A Delsarte–Yudin test of orthogonal simplices with 2, 2 and 5 vertices as a ground state of exp(−4r²) on S⁵

N = 9 classical particles lie on the unit sphere in ℝ⁶, and r is the chord between two. The energy E sums exp(−4r²) over all 36 pairs, and E₀ is its minimum. The candidate is the vertices of regular simplices of 2, 2 and 5 points, centred at 0 in mutually orthogonal subspaces.

Bounds are rounded outwards (lower ones down, upper ones up). Unlike other decimals, differences from a bound (also as percentages) use its printed value.

The simplices contain 2 pairs with inner product −1 and 10 pairs with inner product −1/4, and the other 24 pairs are orthogonal.

With t = x·y = 1 − r²/2, a pair has f(t) = exp(8t − 8). The zonal polynomials of S⁵ are P₁ = t, P₂ = (6t² − 1)/5, P₃ = (8t³ − 3t)/5, P₄ = (80t⁴ − 48t² + 3)/35, … Decimals are calculated from unrounded values, and then rounded.
t | partners n (mean) | f | P₂ | P₃ | P₄
−1 | 4/9 | 1.12535×10⁻⁷ | 1 | −1 | 1
−1/4 | 20/9 | 4.53999×10⁻⁵ | −1/8 | 1/8 | 1/112
0 | 16/3 | 0.000335463 | −1/5 | 0 | 3/35
So E/N = ½ Σ n f = 0.00094504. The candidate's structure factors S_k = 1 + Σ n P_k are S₁ = 0, S₂ = 1/10, S₃ = 5/6, S₄ = 269/140, so it's a 1-design. Any configuration's S_k are sums of squares, and for h = Σ c_k P_k,
2E/N = 9c₀ − h(1) + Σ n (f − h) + Σ_(k≥1) c_k S_k.
A bound needs h ≤ f and c₁, c₂, … ≥ 0.

Interpolating f at its own −1, −1/4, −1/4, 0, 0 gives Newton coefficients 1.12535×10⁻⁷, 6.03832×10⁻⁵, 0.000403755, 0.00278445, 0.00883793, and h = 0.00247979 + 0.00869921 P₁ + 0.0123788 P₂ + 0.0100258 P₃ + 0.0038666 P₄. It proves E₀/N ≥ −0.007567, and misses the candidate by (c₂S₂ + c₃S₃ + c₄S₄)/2 ≈ 0.00851.

In an ideal 2-design, the 8 partners would have Σt = −1, Σt² = 1/2. Radau quadrature puts them at −1 and the root of 14t + 1, with weights 0.46, 7.54. The divided differences of f at −1, −1/14, −1/14 are
order 0: 1.12535×10⁻⁷, 0.000189442, 0.000189442
order 1: 0.000203893, 0.00151553
order 2: 0.00141254
Newton's products expand as
t + 1 = 1 + P₁
(t + 1)(t + 1/14) = 5/21 + (15/14) P₁ + (5/6) P₂
So h = 0.000540324 + 0.00171733 P₁ + 0.00117711 P₂. The slack f − h = (t + 1)(t + 1/14)² f⁽³⁾(ξ)/6 is nonnegative, like every derivative of f. Hence E₀/N ≥ (9c₀ − h(1))/2 ≈ (9 × 0.000540324 − 0.00343476)/2, and
0.000714 ≤ E₀/N ≤ 0.000946.

These bounds differ by 0.000232, which is 25% of the upper bound. Of the slack, 39.2% comes from t = −1/4, 35.3% from t = 0 and 25.5% from S₂. The candidate is not a ground state: numerical descent reaches a verified E/N ≤ 0.0009438, which is below the candidate's E/N by 1.2×10⁻⁶, or 0.52% of the gap. So 0.000714 ≤ E₀/N ≤ 0.0009438.

Lower degrees give 0.00049 (degree 1, contacts at −0.125).